A bulk donor with spin–orbit coupling along one axis, in a Zeeman field

In effective atomic units, H = ½p² + 0.2σ_yp_z − ½σ_z − 1/r, with Pauli matrices σ. Enclose E, the lowest level with L_z = m = 0 and odd parity under z → −z combined with σ_z, in the 3D continuum.

Bounds are rounded outwards (lower ones down, upper ones up). Gaps and percentages come from the printed numbers.

Without the attraction, H₀ has the lowest band ½p² − √((0.2p_z)² + 0.5²). At its minimum the spin lies along the field, and the energy is E₀ = −0.5.

Absorbing the coupling into a matrix gauge field costs at most 0.04/2, so the diamagnetic inequality gives E ≥ −0.5 − 0.02 − 0.5 = −1.02. Giving 0.46p² to the attraction puts its lowest level in this sector, n = 1, at −0.5/0.92. Then the band of H₀ − 0.46p² starts at −0.5. Together, E ≥ −1.0435. From above, the trial function e^(−λr) with nℓ, spin = 1s, ↓ has ⟨H⟩ = 0.5λ² − λ + 0.5, and λ = 1 gives E ≤ 0.

To prove E ≥ ε, show that H − ε has no negative eigenvalue. For a share t of the kinetic energy, write H − ε = [t(p² + λ²)/2 − 1/r] + W. The bracket is diagonal in the Sturmians, which are Coulomb functions with the common exponent λ and ⟨1/r⟩ = 1. Its entries are tλn − 1, with n = radial nodes + ℓ + 1, so only the first few are negative. If W ≥ 0, then W ≥ WP(PWP)⁻¹PW for any projector P (Aronszajn), and with P on a few Sturmians that leaves a finite matrix. For one function φ, with w = ⟨s, Wφ⟩ on each Sturmian s, the determinant changes sign, so that one negative eigenvalue is lifted, if ⟨φ, Wφ⟩ + Σw²/(tλn − 1) < 0. Sturmians left out of a table have w = 0.

Take t = 0.89, λ = 0.7 and ε = −0.719. Then the band of H₀ − 0.445p² starts at −0.5. That is at least ε + tλ²/2 = −0.50095, so W ≥ 0. For the single Sturmian φ with nℓ, spin = 1s, ↓,
  Wφ = [0.077/r + 0.474 + 0.2σ_yp_z − ½σ_z]φ.
The table has each operator's element between s and φ at λ = 1. By scaling, w is their sum with the weights 0.474/0.7 ≈ 0.67714, 0.2 and −0.5/0.7 ≈ −0.71429, plus 0.077 for s = φ.
s (nℓ, spin) | overlap | σ_yp_z | σ_z | w | tλn − 1 | w²/(tλn − 1)
1s, ↓ | 1 | 0 | −1 | 1.468 | −0.377 | −5.716
2s, ↓ | −√2/2 | 0 | √2/2 | −0.9839 | 0.246 | 3.935
2p, ↑ | 0 | √2/2 | 0 | 0.1414 | 0.246 | 0.08128
The last column and ⟨φ, Wφ⟩ = 1.468 add up to −0.23 < 0. That lifts the bracket's only negative entry, so E ≥ −0.719.

Now P takes all Sturmians with n ≤ N. The upper bound is Rayleigh–Ritz's in the same shells, with its own λ, and both are checked in interval arithmetic.
N | functions | λ | t | lower | upper | gap/binding | seconds, given λ
1 | 1 | 0.7 | 0.89 | −0.719 | 0.00 | 5.4 | 0.009
2 | 3 | 0.55 | 0.914 | −0.6383 | −0.6299 | 0.063 | 0.01
3 | 6 | 0.65 | 0.63 | −0.63349 | −0.63273 | 0.0057 | 0.009
5 | 15 | 0.65 | 0.62 | −0.6329685 | −0.6329577 | 8.1e-5 | 0.009
7 | 28 | 0.8 | 0.41 | −0.63296055 | −0.632960326 | 1.7e-6 | 0.01
10 | 55 | 0.8 | 0.41 | −0.63296039674 | −0.63296039660 | 1.1e-9 | 0.01
The binding energy obeys 0.13296039660 ≤ E₀ − E ≤ 0.13296039674, and relative gaps use its lower end. The earlier lower bounds fall short of the best upper one by 291% (diamagnetic inequality), 309% (shared kinetic energy) and 65% (one-function projection).

Perturbation theory from −1/2 adds 0.5 at first order, and −0.02 (ℓ = 1) at second order. Its total, −0.020, is above the best upper bound by 461% of the binding energy.

Keeping only the lowest angular momenta, at N = 5 and the same λ, with t searched afresh:
max ℓ | its weight in ψ at N = 10 (uncertified) | lower | upper
0 | 0.0090 | −0.665 | 0.01
1 | 0.9884 | −0.651 | −0.6303
2 | 0.0023 | −0.633007 | −0.632906
3 | 3.0e-4 | −0.632974 | −0.6329568

The best Ritz function's moments (uncertified), with the first trial's in brackets, are ⟨1/r⟩ ≈ 0.272 (1.00), ⟨r⟩ ≈ 4.68 (1.50), ⟨σ_yp_z⟩ ≈ −0.0842 (0) and ⟨σ_z⟩ ≈ 0.977 (−1.00).

Varying the Zeeman field:
Zeeman field | E₀ | binding at least | at most
0 | −0.02 | 0.49998 | 0.50001
0.25 | −0.25 | 0.15576 | 0.15577
0.5 | −0.5 | 0.13296 | 0.13297
1 | −1 | 0.12835 | 0.12836
2 | −2 | 0.12657 | 0.12658

The sector's lowest level of H + gσ_z is concave in g, and its slope is the mean ⟨σ_z⟩. So the chords between lower bounds at ±g and E ≤ −0.63296039660 enclose that mean.
g | lower at g | lower at −g | mean ≥ | ≤
0.1 | −0.53619329252 | −0.73121301281 | 0.967 | 0.983
0.01 | −0.62319369529 | −0.64274057119 | 0.9766 | 0.9781
0.002 | −0.63100593895 | −0.63491539297 | 0.97722 | 0.97750